Density-matrix bounds for HBeBH₂ as its B–H bonds stretch, (6e, 9o)

The model geometry is planar C2v, with these bond lengths in Å: Be–B 1.89; Be–H1 1.35; B–H2, B–H3 1.21. Angles: B–Be–H1 180°, H2–B–Be 123°. From there B–H2 and B–H3 are set to r = 1, 1.21, 1.5, 1.8, 2.1, 2.4 and 3 Å, the pieces moving rigidly. At each point H is the Coulomb Hamiltonian of 6 electrons in the 9 natural orbitals of a ¹A₁ CASSCF/def2-SVP solution, with 3 inner orbitals (3 a₁) kept full. This finite model is defined by its integrals in double precision, and its lower bounds say nothing about the continuum.

Orbitals at 1.21 Å (C2v labels; main atomic weights; outer means beyond the valence shells):
1 (b₂): σ(B–H); B 2p 50%, H2/H3 1s 49%
2 (a₁): σ(B–H); H2/H3 1s 50%, B 2s 25%
3 (a₁): σ(Be–H1); H1 1s 71%, Be 2s 19%
4 (a₁): σ*(Be–B, Be–H, B–H); B 2s 29%, H2/H3 1s 27%, Be 2s 16%
5 (a₁): σ*(Be–H1); Be 2s 21%, H2/H3 1s 20%, Be 2p 19%
6 (b₂): σ*(B–H); H2/H3 1s 50%, B 2p 45%
7 (b₁): B 2pπ
8 (b₂), 9 (b₁): partly outer H1 p

E(r) is H's lowest singlet eigenvalue, in millihartree (mEh) from −40.965 hartree. The correlation energy will mean its depth below the restricted Hartree–Fock solution of H that is reached from Φ, the closed-shell determinant of these orbitals with most weight in that state. How do the lower bounds hold up along this path, and do MP2 or coupled cluster fall below them?

Energy bounds are rounded outwards (lower ones down, upper ones up), and MP2, CCSD and CCSD(T) energies towards E. The bounds' gaps, and the percentages that follow, come from the printed numbers.

⟨H⟩ is linear in the one- and two-electron density matrices (the moments), so its minimum under conditions that every state obeys is a lower bound, here certified in interval arithmetic. The minimizing moments are called the optimum. With annihilators a, occupations n = a†a and their total N, ⟨B†B⟩ ≥ 0 for any linear combination B of monomials aa (D), a†a† (Q) or a†a (G). For aaa (T1) or a†aa (T2), the three-electron terms cancel in ⟨B†B + BB†⟩ ≥ 0. The moments are spin-invariant, and obey the sum rules ⟨X(N − 6)⟩ = ⟨XS_z⟩ = 0 for X = 1 or a†a.

Full CI gives the trial state Ψ (¹A₁), which is numerically exact, so the gaps below are the lower bounds' own slack.
r | natural occupations | weight of Φ | correlation energy | E ≤
1 Å | 1.99 1.99 1.97 0.02 0.01 0.01 0.01 0.00 0.00 | 0.97 | 47.0 | 7.559
1.21 Å | 1.98 1.98 1.97 0.02 0.02 0.02 0.01 0.00 0.00 | 0.97 | 53.8 | −53.438
1.5 Å | 1.97 1.96 1.96 0.04 0.03 0.02 0.01 0.00 0.00 | 0.95 | 66.9 | −15.394
1.8 Å | 1.97 1.92 1.91 0.09 0.07 0.02 0.00 0.00 0.00 | 0.91 | 86.1 | 58.180
2.1 Å | 1.97 1.85 1.83 0.18 0.13 0.02 0.00 0.00 0.00 | 0.84 | 113 | 124.450
2.4 Å | 1.97 1.74 1.71 0.32 0.23 0.02 0.00 0.00 0.00 | 0.73 | 148 | 172.569
3 Å | 1.97 1.41 1.40 0.65 0.54 0.02 0.00 0.00 0.00 | 0.47 | 237 | 218.824

Lower bounds, with each gap as a share of the correlation energy:
r | DQ | DQG | DQG+T1 | DQG+T1+T2
1 Å | −25.5 (70%) | 6.054 (3.2%) | 7.041 (1.1%) | 7.552 (0.015%)
1.21 Å | −94.6 (77%) | −55.173 (3.2%) | −54.083 (1.2%) | −53.448 (0.019%)
1.5 Å | −63.8 (72%) | −17.43 (3.0%) | −16.186 (1.2%) | −15.412 (0.027%)
1.8 Å | −1.1 (69%) | 55.82 (2.7%) | 57.123 (1.2%) | 58.144 (0.042%)
2.1 Å | 46.0 (69%) | 121.55 (2.6%) | 123.017 (1.3%) | 124.382 (0.060%)
2.4 Å | 44.6 (86%) | 168.84 (2.5%) | 170.883 (1.1%) | 172.455 (0.077%)
3 Å | 11 (88%) | 214.69 (1.7%) | 217.517 (0.55%) | 218.713 (0.047%)
mean seconds | 0.2 | 0.3 | 0.7 | 4.9

Next is the DQG optimum, uncertified. An eigenvalue is the least value of a condition's mean square over B with coefficients of norm 1 (– if above −10⁻⁵).
r | DQG gap | largest difference from Ψ's occupations | T1 eigenvalue | T2 eigenvalue | gap closed by T1
1 Å | 1.505 | 0.0024 | −0.0045 | −0.0065 | 66%
1.21 Å | 1.735 | 0.0027 | −0.0016 | −0.0053 | 63%
1.5 Å | 2.036 | 0.0025 | −0.0028 | −0.0052 | 61%
1.8 Å | 2.36 | 0.0050 | −0.0049 | −0.0087 | 55%
2.1 Å | 2.90 | 0.0078 | −0.010 | −0.016 | 51%
2.4 Å | 3.729 | 0.012 | −0.021 | −0.035 | 55%
3 Å | 4.134 | 0.026 | −0.057 | −0.093 | 68%

At 1.21 Å, Ψ has the leading weights |222000000⟩ 0.968, |112101000⟩ 0.0044, |220110000⟩ 0.0040 (digits are occupations of that point's natural orbitals, in order). The DQG optimum violates T2, for example on orbitals 1, 2 [σ(B–H)]. For B = a†₂↓a₂↑a₁↑ (braces are anticommutators), {B†, B} = n₁↑n₂↑(1−n₂↓) + (1−n₁↑)(1−n₂↑)n₂↓ = n₂↓ + n₁↑n₂↑ − n₁↑n₂↓ − n₂↑n₂↓ has the mean 0.0002 in Ψ, but −0.0009 in that optimum. Alone, this inequality gives E ≥ −55.117, closing 3.2% of the gap.

That optimum also violates T1, for example on orbitals 1, 2 [σ(B–H)], 3 [σ(Be–H1)], 4 [σ*(Be–B, Be–H, B–H)] and 6 [σ*(B–H)]. Take B₁ = a₆↓a₃↑a₂↑ and B₂ = a₄↓a₃↑a₁↑.
rounded mean of | Ψ | DQG
{B₁†, B₁} = n₂↑n₃↑n₆↓ + (1−n₂↑)(1−n₃↑)(1−n₆↓) = 1 − n₂↑ − n₃↑ − n₆↓ + n₂↑n₃↑ + n₂↑n₆↓ + n₃↑n₆↓ | 0.0052 | 0.0095
{B₂†, B₂} = n₁↑n₃↑n₄↓ + (1−n₁↑)(1−n₃↑)(1−n₄↓) | 0.0027 | 0.0004
{B₁†, B₂} = [n₃↑ + (1−n₃↑)]a†₂↑a†₆↓a₄↓a₁↑ = a†₂↑a†₆↓a₄↓a₁↑ | −0.0034 | −0.0039
In the last column the cross term's size exceeds the Cauchy–Schwarz limit √(0.0095×0.0004) = 0.0019. For B = B₁ + 2B₂, ⟨B†B + BB†⟩ = 0.0095 + 4×0.0004 − 4×0.0039 = −0.0045, against 0.0024 in Ψ. Alone, this 2×2 block gains next to nothing.

At 3 Å, where the DQG gap is largest in mEh, Ψ has the leading weights |222000000⟩ 0.473, |211110000⟩ 0.198, |220200000⟩ 0.117. The DQG optimum violates T1, for example on orbitals 2, 3 [σ(B–H)] and 4 [σ*(B–H)]. Take B₁ = a₃↑a₂↓a₂↑ and B₂ = a₄↓a₄↑a₃↑.
rounded mean of | Ψ | DQG
{B₁†, B₁} = n₂↑n₂↓n₃↑ + (1−n₂↑)(1−n₂↓)(1−n₃↑) = 1 − n₂↑ − n₂↓ − n₃↑ + n₂↑n₂↓ + n₂↑n₃↑ + n₂↓n₃↑ | 0.553 | 0.601
{B₂†, B₂} = n₃↑n₄↑n₄↓ + (1−n₃↑)(1−n₄↑)(1−n₄↓) | 0.032 | −0.001
{B₁†, B₂} = [n₃↑ + (1−n₃↑)]a†₂↑a†₂↓a₄↓a₄↑ = a†₂↑a†₂↓a₄↓a₄↑ | −0.130 | −0.148
The last column's −0.001 for B₂ is already impossible, and the cross term makes it worse. For B = B₁ + 3B₂, ⟨B†B + BB†⟩ = 0.601 − 9×0.001 − 6×0.148 = −0.296, against 0.061 in Ψ. Alone, this 2×2 block gives E ≥ 215.39, closing 17% of the gap.

That optimum also violates T2, for example on orbitals 2, 3 [σ(B–H)] and 4 [σ*(B–H)]. Take B₁ = a†₃↓a₄↑a₂↑ and B₂ = a†₂↓a₄↑a₃↑.
rounded mean of | Ψ | DQG
{B₁†, B₁} = n₂↑(1−n₃↓)n₄↑ + (1−n₂↑)n₃↓(1−n₄↑) = n₃↓ − n₂↑n₃↓ + n₂↑n₄↑ − n₃↓n₄↑ | 0.211 | 0.190
{B₂†, B₂} = (1−n₂↓)n₃↑n₄↑ + n₂↓(1−n₃↑)(1−n₄↑) | 0.032 | 0.002
{B₁†, B₂} = −[n₄↑ + (1−n₄↑)]a†₂↑a†₂↓a₃↓a₃↑ = −a†₂↑a†₂↓a₃↓a₃↑ | −0.074 | −0.091
In the last column the cross term's size exceeds the Cauchy–Schwarz limit √(0.190×0.002) = 0.019. For B = B₁ + 2B₂, ⟨B†B + BB†⟩ = 0.190 + 4×0.002 − 4×0.091 = −0.166, against 0.043 in Ψ. Alone, this 2×2 block gives E ≥ 215.32, closing 15% of the gap.

MP2, CCSD (iterated from the CISD amplitudes) and CCSD(T) are floating-point values for the same H, on the restricted Hartree–Fock solution that Φ relaxes to. A value below a lower bound is marked with the first rung that shows it. Unmarked values lie above E.
r | HOMO–LUMO gap (hartree) | MP2 | CCSD | CCSD(T)
1 Å | 0.91 | 21.2 | 7.587 | 7.568
1.21 Å | 0.87 | −36.8 | −53.389 | −53.420
1.5 Å | 0.77 | 7.8 | −15.262 | −15.345
1.8 Å | 0.61 | 91.8 | 58.52 | 58.305
2.1 Å | 0.46 | 173.1 | 125.27 | 124.70
2.4 Å | 0.36 | 240.8 | 174.16 | 172.704
3 Å | 0.22 | 329.8 | 221.0 | 206.9 < DQG
CCSD(T) is below this H's exact energy at 3 Å, by at least 218.713 − 206.9 = 11.813 mEh (5.0% of the correlation energy).

One point's lower bound and another's upper bound enclose E(3 Å) − E(1.21 Å), which the trial energies put at 272.262.
conditions | at least | at most | width over that
DQG | 214.69 − (−53.438) = 268.128 | 218.824 − (−55.173) = 273.997 | 2.2%
DQG+T1 | 217.517 − (−53.438) = 270.955 | 218.824 − (−54.083) = 272.907 | 0.72%
DQG+T1+T2 | 218.713 − (−53.438) = 272.151 | 218.824 − (−53.448) = 272.272 | 0.044%
DQG proves that 1.21 Å is the lowest of these points in this orbital space, whereas DQ cannot rule out 1.5 Å.